Certifying the spin gap of a 12-site piece of the triangular lattice in the Hubbard model

The sites, with one orbital each, lie on a triangular grid:

   1   2   3
 4   5   6   7
   8   9  10
    11  12

The 24 nearest-neighbour bonds are 1–2–3, 4–5–6–7, 8–9–10, 11–12, 1–4, 1–5, 2–5, 2–6, 3–6, 3–7, 4–8, 5–8, 5–9, 6–9, 6–10, 7–10, 8–11, 9–11, 9–12 and 10–12. The Hamiltonian is H = −t Σ hᵢⱼ + U Σ nᵢ↑nᵢ↓, where hᵢⱼ = Σσ (c†ᵢσ cⱼσ + h.c.) hops along a bond. Here t = −1 and U = 3, so energies are in units of |t|.

For 10 electrons in this finite lattice model, E(S) is the lowest energy with total spin S. Which spin lies lowest, and by how much?

Bounds are rounded outwards (lower ones down, upper ones up). Gaps and ratios come from the rounded numbers.

The one-electron levels are −2.2080 (twice), −1.5365 (twice), −1.3723, −1, 0, 0.3728 (twice), 2.3717 (twice) and 4.3723, so 10 free electrons close a shell below a gap of 0.3723. Site by site, the frontier orbitals are (0.12, −0.50, 0.12, 0.12, 0.23, 0.23, 0.12, −0.50, 0.23, −0.50, 0.12, 0.12) at −1.3723 and (0.41, 0, −0.41, −0.41, 0, 0, 0.41, 0, 0, 0, 0.41, −0.41) at −1. The table has the first four of the six possible spins.

S | multiplets | free electrons | E(S) ≤ (Lanczos vector)
0 | 169,884 | −17.72 | −12.495
1 | 283,140 | −17.35 | −12.441
2 | 141,570 | −15.81 | −11.640
3 | 30,030 | −13.90 | −10.669

The trial states suggest Δ = E(1) − E(0) ≈ 0.054, but a positive lower bound on Δ needs a lower bound on E(1) above −12.495. We minimize ⟨H⟩ over moments for which ⟨A†B⟩ is a positive semidefinite matrix, and verify the dual solution in interval arithmetic. The sector enters as ⟨A†Z⟩ = 0 for Z = Σnᵢ − 10 and the total Sᶻ − S and S⁺, which annihilate a multiplet's top state. Moments are averaged over the six permutations of the sites that preserve H. Rung 0 draws A and B from 1, cᵢσ, nᵢ, nᵢ↑nᵢ↓, cᵢ↑cᵢ↓ and the spins Sᵢ, and each later rung adds a family, all together with adjoints, spin-rotated images and i ↔ j.

rung | added | moments | seconds | E(0) ≥ | E(1) ≥ | Δ ≥ | Δ ≤
0 | – | 99 and 176 | 0.1 | −17.506 | −17.246 | −4.751 | 5.065
1 | nᵢ↓cᵢ↑ on the 12 sites | 136 and 250 | 0.1 | −14.269 | −13.967 | −1.472 | 1.828
2 | Sᶻᵢcⱼ↑ + S⁻ᵢcⱼ↓ on the 24 bonds | 467 and 950 | 1.3 | −13.320 | −13.167 | −0.672 | 0.879
3 | Sᶻᵢcₖ↑ + S⁻ᵢcₖ↓ on the 27 pairs i, k two bonds apart | 1180 and 2533 | 14 | −13.020 | −12.909 | −0.414 | 0.579
4 | c†ⱼ↓cᵢ↑cᵢ↓ on the 24 bonds | 2002 and 4287 | 50 | −13.011 | −12.890 | −0.395 | 0.570

No rung proves Δ > 0: the last leaves 0.449 between the bounds on E(1), which is 8.3 times the expected gap. The differences of each rung's two lower bounds, 0.302, 0.153, 0.111 and 0.121 from rung 1 on, are only estimates. At rung 2, a rotation-invariant mixture with only ⟨S²⟩ ≥ 2 has 467 moments and gives E(1) ≥ −13.324, a loss of 0.157. Keeping Sᶻ = 1 but dropping the condition on S⁺ gives −13.171, a loss of 0.004.

Some uncertified moments at rung 4, beside the symmetry-averaged trial states', are:

moment | S = 0, optimum | S = 0, trial | S = 1, optimum | S = 1, trial
⟨Sᶻ₁⟩ | 0.000 | 0.000 | 0.101 | 0.094
⟨Sᶻ₂⟩ | 0.000 | 0.000 | 0.077 | 0.141
⟨Sᶻ₅⟩ | 0.000 | 0.000 | 0.054 | 0.005
⟨h₁₂⟩ | −0.842 | −0.775 | −0.830 | −0.808
⟨h₁₄⟩ | −0.718 | −0.740 | −0.747 | −0.733
⟨h₁₅⟩ | −0.602 | −0.687 | −0.577 | −0.668
⟨h₂₅⟩ | −0.489 | −0.431 | −0.498 | −0.416
⟨h₅₆⟩ | −0.748 | −0.820 | −0.715 | −0.846
electrons per orbital at −2.2080 | 1.894 | 1.883 | 1.890 | 1.897
electrons per orbital at −1.5365 | 1.716 | 1.869 | 1.636 | 1.872
electrons per orbital at −1.3723 | 1.316 | 1.025 | 1.316 | 1.004
electrons per orbital at −1.0000 | 0.967 | 1.014 | 1.057 | 1.002

For other values of U the first rungs give these lower bounds on Δ.

U | E(0) ≤ | E(1) ≤ | difference | rung 1 | rung 2 | rung 3
−8 | −45.871 | −41.315 | 4.556 | 1.820 | 2.114 | 2.288
−2 | −22.936 | −22.028 | 0.908 | 0.113 | 0.290 | 0.377
1 | −15.630 | −15.431 | 0.199 | −0.086 | 0.061 | 0.124
2 | −13.883 | −13.795 | 0.088 | −0.793 | −0.335 | −0.155
4 | −11.445 | −11.385 | 0.060 | −2.012 | −0.909 | −0.627
8 | −9.261 | −9.188 | 0.073 | −3.124 | −1.252 | −1.056
16 | −7.799 | −7.794 | 0.005 | −3.887 | −1.496 | −1.373